The mixture A₅B in a one-dimensional trap, with contact forces

Five bosons A of mass 1 and one particle B of mass 2 move in ℝ, each with p²/2m + ½mx² (ħ = ω = 1). A pair at distance r has V = −δ(r) for AA and V = 2δ(r) for AB. E is the ground-state energy.

Bounds, including those on the pairs' levels, are rounded outwards (lower ones down, upper ones up). The gap and percentages come from the printed numbers.

The total mass is 5 + 2 = 7. Post's identity makes H − 1/2 a sum of pair terms ½wp² + ½kr² + V, with k = mm′/7 and w = (m + m′)²/(7mm′). For gδ(r) the lowest level is η√(wk), where 2Γ(¾ − η/2)/Γ(¼ − η/2) = −γ and γ = g/(w³k)^¼.
pair | number | k | w | √(wk) | γ | η | level ≥
AA | 10 | 1/7 | 4/7 | 0.2857 | −2.4749 | −3.0233 | −0.8638
AB | 5 | 2/7 | 9/14 | 0.4286 | 3.810 | 1.2430 | 0.5327
So E ≥ 0.5 − 10 × 0.8638 + 5 × 0.5327 = −5.4745.

The internal kinetic energy of A₅ can be reshared, since any normalized mix of pᵢ − P/N, pⱼ − P′/N′ and two species' relative momentum is conjugate to r, with P and P′ their total momenta. A share s from N bosons of total mass M gives like pairs w = 4s/M, and n unlike pairs √w = Σ√(s(N − 1)²/Mn) + √((M + M′)²/7MM′n). A gives 0.969 (was 5/7) to AA and 0.031 (was 2/7) to AB (10 ms to optimize).
pair | w, rounded down | √(wk) | γ | η | level ≥
AA | 0.969 × 4/5 ≥ 0.77520 | 0.33278 | −1.968857 | −1.87896 | −0.6253
AB | [√(0.031 × 16/25) + √(7/50)]² ≥ 0.26524 | 0.2753 | 7.401 | 1.3568 | 0.3735
Now E ≥ 0.5 − 10 × 0.6253 + 5 × 0.3735 = −3.8855.

From above take exp(−½Σar²), with a = 0.85 for AA and 0.052 for AB. A pair has ⟨r²⟩ = (1/2)R and ⟨δ⟩ = 1/√(πR), where R is its resistance in a network of conductances a. Modes within A have stiffness 5 × 0.85 + 1 × 0.052 = 4.302. Energies are rounded up.
pair | R | (1/4)a(1/m + 1/m′) | (1/4)kR | ⟨V⟩ | all such pairs
AA | 2/4.302 ≈ 0.4649 | 0.4250 | 0.0167 | −0.8274 | −3.8570
AB | (4/5)/4.302 + 1/0.2600 ≈ 4.0321 | 0.0195 | 0.2881 | 0.5620 | 4.3480
With the centre of mass, E ≤ 0.9910.

So −3.8855 ≤ E ≤ 0.9910. The gap 4.8765 is 44% of the trial state's Σ|⟨V⟩| = 11.1, and resharing closed 25% of Post's. Gaussians of the unrounded widths overshoot the reshared levels by totals of 2.3147 for AA and 2.4652 for AB, leaving 0.0966 for the trial state's extra kinetic energy and rounding. Attraction wins, as E is below the free 3. Without the trap this state has internal energy −1.116 or less, so some of the atoms bind by themselves.

Changing only AB gives:
V for AB | A's share to AB | Post | reshared | upper
−2δ(r) | 0.41 | −23.657 | −22.689 | −14.240
δ(r) | 0.021 | −5.844 | −4.044 | −0.556
4δ(r) | 0.039 | −5.223 | −3.788 | 3.468